SU(3) electrons at fillings 1/5, 9/10 and 7/3 of the n = 1 Landau level, in an inversion layer

Electrons with three degenerate flavours on the infinite plane are confined to the n = 1 Landau level, with ν particles per flux quantum. Lengths are in magnetic lengths ℓ, and energies in e²/ℓ. The Coulomb law is averaged over a frozen Fang–Howard profile of density ∝ z² exp(−z/0.2). The pair potential v(r) has the transform v̂(k) = (2π/k)(8 + 1.8k + 0.12k²)/(8(1 + 0.2k)³). The level's form factor is F = 1 − (1/2)x, with x = k². We bound ε, the least interaction energy per particle less the uniform mean field, over all flavour states, in this projected model.

Bounds are rounded outwards: lower ones and their terms down, and upper ones (the trial states' energies) up. Gaps and percentages come from the printed numbers.

The guiding centres Rⱼ have a structure factor s = ⟨|Σⱼ exp(ik·Rⱼ)|²⟩/N ≥ 0, averaged over angles and without the mean density's peak. Write x = k² and [f] = ∫s f exp(−x/2) dx. A particle has on average aₘ = 2ν − 2(−1)ᵐ + [Lₘ] ≥ 0 partners of relative angular momentum m, with Laguerre's Lₘ(x). Swapping a pair's flavours gives −(−1)ᵐ, so the SU(3) generators' structure factor, also nonnegative, has moments [Lₘ]′ = 16/3 − (4/3)aₘ for even m and −16/3 + (2/3)aₘ for odd m. Pairs of holes can't be negative in number either, so aₘ ≥ 16 − 24/ν for odd m and 8 − 12/ν for even m. With U = (1 − (1/2)x)² v̂/(4π), ε = ε₀ + [U]/2, where ε₀ = −½∫U exp(−x/2) dx = −0.35620, rounded down. Since s ≥ 0, any W ≤ U has [W] ≤ [U], and any Y ≥ 0 has [Y] ≥ 0. A certificate is a W whose moment the constraints bound from below. Interval arithmetic proves each inequality for all x > 0.

ν = 1/5.
W = 0.1427L₀ + 0.0583L₁ + 0.0835L₂ + 0.0302L₃ + 0.0102L₄ + 0.0029L₅ = 0.3278 − 0.3712x + 0.2643x²/2 − 0.1x³/6 + 0.0247x⁴/24 − 0.0029x⁵/120 ≤ U

x | 0.5 | 1 | 1.5 | 2.5 | 4 | 5.7 | 9.5 | 13.8
U | 0.3120 | 0.0897 | 0.0172 | 0.0121 | 0.1376 | 0.3606 | 0.9917 | 1.808
W | 0.1732 | 0.0731 | 0.0171 | 0.0032 | 0.1295 | 0.3599 | 0.9510 | 1.801

So [W] = 0.29 − 0.6556ν + 0.1427a₀ + 0.0583a₁ + 0.0835a₂ + 0.0302a₃ + 0.0102a₄ + 0.0029a₅, and ε ≥ −0.35620 + 0.07944 = −0.27676.

ν = 9/10.
W = 0.0246L₀ + 0.0249L₂ + 0.0003L₅ = 0.0498 − 0.0513x + 0.0279x²/2 − 0.003x³/6 + 0.0015x⁴/24 − 0.0003x⁵/120 ≤ U

x | 0.5 | 1 | 2 | 2.1 | 4 | 8.5 | 16.7
U | 0.3120 | 0.0897 | 0 | 0.0005 | 0.1376 | 0.8143 | 2.390
W | 0.0276 | 0.0120 | −0.0001 | 0.0001 | 0.0492 | 0.5299 | 2.369

So [W] = 0.0984 − 0.0996ν + 0.0246a₀ + 0.0249a₂ + 0.0003a₅, and ε ≥ −0.35620 + 0.00438 = −0.35182.

ν = 7/3.
W = 0.0416L₀ + 0.0401L₂ + 0.0052L₃ = 0.0869 − 0.0958x + 0.0557x²/2 − 0.0052x³/6 ≤ U

x | 0.5 | 1 | 2.1 | 4 | 7 | 12.7
U | 0.3120 | 0.0897 | 0.0005 | 0.1376 | 0.5617 | 1.592
W | 0.0459 | 0.0181 | 0.0005 | 0.0938 | 0.4837 | 1.587

So [W] ≥ 0.01060 + 0.0416(a₀ − 20/7) + 0.0401(a₂ − 20/7) + 0.0052(a₃ − 40/7), and ε ≥ −0.35620 + 0.00530 = −0.35090.

Upper bounds come from Hartree–Fock states with full flavours and one partly filled. Uniform occupation f of a flavour gives its particles fε₀.

State | ν = 1/5 | ν = 9/10 | ν = 7/3
uniform occupation | −0.0712 | −0.3205 | −0.3222
stripes | −0.2243 (period 5.5) | −0.3361 (period 6.9) | −0.3422 (period 5.1)
triangular Wigner crystal | −0.2566 | −0.3400 (of holes) | −0.3440
triangular crystal of 2-particle bubbles | −0.2107 | −0.3294 (of holes) | −0.3434
triangular crystal of 3-particle bubbles | – | – | −0.3395

Optimized lower bounds follow, first from the pair constraints up to a given m, and last with one group of them left out.

Constraints | ν = 1/5 | ν = 9/10 | ν = 7/3 | Time
s ≥ 0 alone | −0.3562 | −0.3562 | −0.3562 | –
m ≤ 1 | −0.3562 | −0.3562 | −0.3562 | 0.05 s
m ≤ 3 | −0.2870 | −0.3538 | −0.3509 | 0.08 s
m ≤ 5 | −0.2767 | −0.3518 | −0.3509 | 0.1 s
m ≤ 7 | −0.2751 | −0.3518 | −0.3509 | 0.1 s
m ≤ 11 | −0.2751 | −0.3518 | −0.3509 | 0.2 s
m ≤ 15 | −0.2749 | −0.3518 | −0.3509 | 0.3 s
m ≤ 19 | −0.2748 | −0.3518 | −0.3509 | 0.3 s
m ≤ 19 without aₘ ≥ 0 | −0.3562 | −0.3562 | −0.3509 | –
m ≤ 19 without the flavour channel | −0.2748 | −0.3518 | −0.3509 | –
m ≤ 19 without hole pairs | – | – | −0.3562 | –

With gaps relative to the best trial energy:
At ν = 1/5, −0.2748 ≤ ε ≤ −0.2566 (7.1%); at maximal polarization, the pair constraints of the one partly filled flavour give ε ≥ −0.2746.
At ν = 9/10, −0.3518 ≤ ε ≤ −0.3400 (3.5%); at maximal polarization, the pair constraints of the one partly filled flavour give ε ≥ −0.3407.
At ν = 7/3, −0.3509 ≤ ε ≤ −0.3440 (2.0%); at maximal polarization, the pair constraints of the one partly filled flavour give ε ≥ −0.3487.

The first amplitudes at the relaxations' optima are uncertified, and 0 means under 0.0005.

m | 0 | 1 | 2 | 3 | 4 | 5 | 6 | 7
pseudopotential Vₘ | 0.533 | 0.399 | 0.389 | 0.304 | 0.259 | 0.230 | 0.208 | 0.192
ν = 1/5: aₘ with pair constraints | 0 | 0 | 0 | 0 | 0 | 0 | 0 | 0
in the best trial state | 0 | 0.01 | 0 | 0.17 | 0 | 0.71 | 0 | 1.38
ν = 9/10: aₘ with pair constraints | 0 | 3.54 | 0 | 2.24 | 3.18 | 0 | 1.21 | 5.82
in the best trial state | 0 | 3.56 | 0 | 3.56 | 0 | 3.56 | 0 | 3.56
ν = 7/3: aₘ with pair constraints | 2.86 | 6.39 | 2.86 | 5.71 | 3.84 | 6.40 | 2.86 | 5.71